Casimir inequalities for a spin-(2, 3/2, ½) Heisenberg strip with three sites, one square and one pendant spin per cell

Each cell n ∈ ℤ has spins aₙ, bₙ and cₙ of lengths 2, 3/2 and ½ (ħ = 1), and

H = Σₙ [aₙ·bₙ + aₙ·bₙ₊₁ + bₙ·aₙ₊₁ + bₙ·cₙ].

Bound the ground-state energy per cell, e, in exact rationals by adding angular momenta.

Bounds and percentage ranges are rounded outwards (lower ends down, upper ends up), but a fraction's decimal after ≈ is rounded to the nearest. The gap and percentages come from the printed bounds.

Averaged over n, let x = ⟨aₙ·bₙ⟩, y = ⟨aₙ·bₙ₊₁ + bₙ·aₙ₊₁⟩/2 and z = ⟨bₙ·cₙ⟩, so that e = x + 2y + z. A block here is two groups of spins, with one coupling inside each and one between them. The pairs in a group of total length A add up to [A(A + 1) − Σs(s + 1)]/2, and groups of lengths A ≥ B have a scalar product in [−B(A + 1), AB]. A block's lowest level, averaged over its images under the lattice's symmetries, is a linear inequality on the means, and a linear program combines these.

Single bonds give x ≥ −9/2, y ≥ −9/2 and z ≥ −5/4, so e ≥ −9/2 − 9 − 5/4 = −59/4 = −14.75.

Blocks of three spins:
- b₁·(a₁ + a₂) ≥ −3/2×(4 + 1), so x + y ≥ −15/2 (the last optimum had −9).
- b₂·(a₁ + a₃) ≥ −3/2×(4 + 1), so y ≥ −15/4 (was −9/2).
Then e = (x + y) + y + z ≥ −15/2 − 15/4 − 5/4 = −25/2 = −12.5. An optimal point is x = −15/4, y = −15/4, z = −5/4.

Blocks of four spins:
- b₂·(a₁ + a₂ + a₃) ≥ −3/2×(6 + 1), so x + 2y ≥ −21/2 (was −45/4).
Then e = (x + 2y) + z ≥ −21/2 − 5/4 = −47/4 = −11.75. An optimal point is x = −7/2, y = −7/2, z = −5/4.

Blocks of five spins:
- b₂·(a₁ + a₂ + c₂ + a₃) ≥ −3/2×(13/2 + 1), so x + 2y + z ≥ −45/4 (was −47/4).
Then e = (x + 2y + z) ≥ −45/4 = −11.25. An optimal point is x = −3, y = −15/4, z = −3/4. Such blocks of six gain nothing in x, y and z alone.

All two-group blocks of up to six among nine consecutive spins (ordered a₁, b₁, c₁, a₂, …), with 18 unknowns, stay at −45/4.

From above, take products of blocks in which two groups at full length are coupled to their least total spin. The projection theorem gives the moments, and a bond between blocks has their product. Periods of 1, 2 and 3 cells were searched.
- Single spins, repeated every cell: point a₁, c₁ up and b₁ down. Then x = −3, y = −3 and z = −3/4, so e ≤ −39/4 = −9.75.
- Pairs: nothing lower was found.
- Up to five spins, repeated every three cells: couple a₂ + a₃ + c₃ + a₄ (spin 13/2) with b₃ to total spin 5, pointing up, so that, for example, ⟨b₃·c₃⟩ = −45/52, ⟨a₂·b₃⟩ = −45/13, ⟨cᶻ₃⟩ = 25/52, ⟨aᶻ₂⟩ = 25/13 and ⟨bᶻ₃⟩ = −5/4; point c₁, c₂ up and b₁, b₂ down. Then x = (−2×75/26 − 45/13)/3 = −40/13, y = (−4×75/26 − 2×45/13)/6 = −40/13 and z = (−2×3/4 − 45/52)/3 = −41/52, so e ≤ −521/52 ≈ −10.0192.

Numerically, locally translation-invariant density matrices on 7 spins certify e ≥ −11.229 (3 s for the best cluster tried), and a matrix-product state of bond dimension 32 certifies e ≤ −10.982 (0.9 s). The gap between the rational bounds −45/4 and −521/52 is 1.23, about 11% of |e| ≈ 10.982. By the numerical bounds, the rational lower bound's own error is 1 to 22% of that gap.

The matrix-product state has x = −3.411, y = −3.337 and z = −0.898 (uncertified).

With coupling J on the z bonds, e = x + 2y + Jz. The inequalities above give:

J | optimal x, y, z | e ≥
0 to 1 | −3, −15/4, −3/4 | −21/2 − (3/4)J
1 to 4 | −3, −7/2, −5/4 | −10 − (5/4)J